Anticommuting sets for a multi-spin Ising model in a transverse field on an infinite decorated chain of three sites per cell

Each site has a spin ½ with Pauli matrices X, Y, Z, and a string is a product of these. H is the sum of h over all shifts of the site numbers by multiples of 3. Enclose the ground-state energy per cell, e₀, for
  (a) h = −Z₂Z₃Z₆ − 4X₁ − 5X₂ − 5X₃
  (b) h = 4Z₂Z₃Z₆ − 3X₁ − 4X₂ − 4X₃
  (c) h = Z₂Z₃Z₆ − 4X₁ − 5X₂ − 4X₃
  (d) h = 3Z₂Z₃Z₆ − 5X₁ − 5X₂ − 4X₃

Bounds are rounded outwards (lower ones down, upper ones up). Percentages come from the rounded numbers as printed.

(a) Giving each term its own lowest eigenvalue, e₀ ≥ −15. After averaging the state over shifts, a string and its shifts have the same mean. These terms anticommute:
  Z₂Z₃Z₆ with X₂, X₃, X₆
A sum Σ aP of mutually anticommuting strings squares to Σ a², so it is at least −√(Σ a²). Splitting the terms into such groups,
  −5X₃ − Z₂Z₃Z₆ ≥ −√(25 + 1) = −√26
  −4X₁ − 5X₂ ≥ −9 (term by term)
and e₀ ≥ −9 − √26 ≥ −14.0991.

Putting a = ⟨P⟩ gives Σ⟨P⟩² ≤ 1 on any such set. These inequalities can be added with weights, even where the sets overlap. The weighted sets
  4 × {X₁}
  5 × {Z₂Z₃Z₆, X₂}
  5 × {Z₂Z₃Z₆, X₃}
add up to 10⟨Z₂Z₃Z₆⟩² + 4⟨X₁⟩² + 5⟨X₂⟩² + 5⟨X₃⟩² ≤ 14. By Cauchy–Schwarz, with each squared coupling divided by its coefficient in that sum,
  ⟨h⟩² ≤ 14·(1/10 + 16/4 + 25/5 + 25/5) = 987/5,
so e₀ ≥ −14.0500.

For an upper bound, take the state with X₁ = X₂ = X₃ = 1, repeated every three sites. Only products of the fixed strings have nonzero means, so ⟨Z₂Z₃Z₆⟩ = 0. This gives ⟨h⟩ = −4 − 5 − 5 = −14.

Hence −14.0500 ≤ e₀ ≤ −14, a gap of 0.36% of the trial energy's depth below the spectrum's mean (at 0). A ring of 12 sites gives −14.033 (uncertified).

(b) Term by term, e₀ ≥ −15. Grouping the terms,
  −4X₃ + 4Z₂Z₃Z₆ ≥ −√(16 + 16) = −4√2
  −3X₁ − 4X₂ ≥ −7 (term by term)
and e₀ ≥ −7 − 4√2 ≥ −12.6569.

The weighted sets
  2 × {X₁}
  3 × {Z₂Z₃Z₆, X₂}
  3 × {Z₂Z₃Z₆, X₃}
add up to 6⟨Z₂Z₃Z₆⟩² + 2⟨X₁⟩² + 3⟨X₂⟩² + 3⟨X₃⟩² ≤ 8. By Cauchy–Schwarz,
  ⟨h⟩² ≤ 8·(16/6 + 9/2 + 16/3 + 16/3) = 428/3,
so e₀ ≥ −11.9444.

For an upper bound, start from the state with X₁ = X₂ = X₃ = 1, repeated every three sites. With c = cos θ and s = sin θ, U = exp(iθG/2) has U†PU = cP + i·sPG if P anticommutes with G. Apply U, with all its repeats, for
  G = Y₂Z₃Z₆, c₁ = 24/25, s₁ = −7/25
Only products of the fixed strings have nonzero means in the starting state, so ⟨Z₂Z₃Z₆⟩ = s₁ = −7/25, ⟨X₁⟩ = 1, ⟨X₂⟩ = c₁ = 24/25, ⟨X₃⟩ = c₁² = 576/625. This gives ⟨h⟩ = 4·(−7/25) − 3 − 4·(24/25) − 4·(576/625) = −11.6464.

Hence −11.9444 ≤ e₀ ≤ −11.6464, a gap of 2.6% of the trial energy's depth below the spectrum's mean (at 0). A ring of 12 sites gives −11.666.

(c) Term by term, e₀ ≥ −14. Grouping the terms,
  −5X₂ + Z₂Z₃Z₆ ≥ −√(25 + 1) = −√26
  −4X₁ − 4X₃ ≥ −8 (term by term)
and e₀ ≥ −8 − √26 ≥ −13.0991.

The weighted sets
  4 × {X₁}
  5 × {Z₂Z₃Z₆, X₂}
  4 × {Z₂Z₃Z₆, X₃}
add up to 9⟨Z₂Z₃Z₆⟩² + 4⟨X₁⟩² + 5⟨X₂⟩² + 4⟨X₃⟩² ≤ 13. By Cauchy–Schwarz,
  ⟨h⟩² ≤ 13·(1/9 + 16/4 + 25/5 + 16/4) = 1534/9,
so e₀ ≥ −13.0555.

For an upper bound, take the state with X₁ = X₂ = X₃ = 1, repeated every three sites. Then ⟨Z₂Z₃Z₆⟩ = 0. This gives ⟨h⟩ = −4 − 5 − 4 = −13.

Hence −13.0555 ≤ e₀ ≤ −13, a gap of 0.43% of the trial energy's depth below the spectrum's mean (at 0). A ring of 12 sites gives −13.038.

(d) Term by term, e₀ ≥ −17. Grouping the terms,
  −5X₂ + 3Z₂Z₃Z₆ ≥ −√(25 + 9) = −√34
  −5X₁ − 4X₃ ≥ −9 (term by term)
and e₀ ≥ −9 − √34 ≥ −14.8310.

The weighted sets
  5 × {X₁}
  5 × {Z₂Z₃Z₆, X₂}
  4 × {Z₂Z₃Z₆, X₃}
add up to 9⟨Z₂Z₃Z₆⟩² + 5⟨X₁⟩² + 5⟨X₂⟩² + 4⟨X₃⟩² ≤ 14. By Cauchy–Schwarz,
  ⟨h⟩² ≤ 14·(9/9 + 25/5 + 25/5 + 16/4) = 210,
so e₀ ≥ −√210 ≥ −14.4914.

For an upper bound, start from the state with X₁ = X₂ = X₃ = 1, repeated every three sites. Apply U, with all its repeats, for
  G = Y₂Z₃Z₆, c₁ = 40/41, s₁ = −9/41
Then ⟨Z₂Z₃Z₆⟩ = s₁ = −9/41, ⟨X₁⟩ = 1, ⟨X₂⟩ = c₁ = 40/41, ⟨X₃⟩ = c₁² = 1600/1681. This gives ⟨h⟩ = 3·(−9/41) − 5 − 5·(40/41) − 4·(1600/1681) ≤ −14.3438.

Hence −14.4914 ≤ e₀ ≤ −14.3438, a gap of 1.0% of the trial energy's depth below the spectrum's mean (at 0). A ring of 12 sites gives −14.346.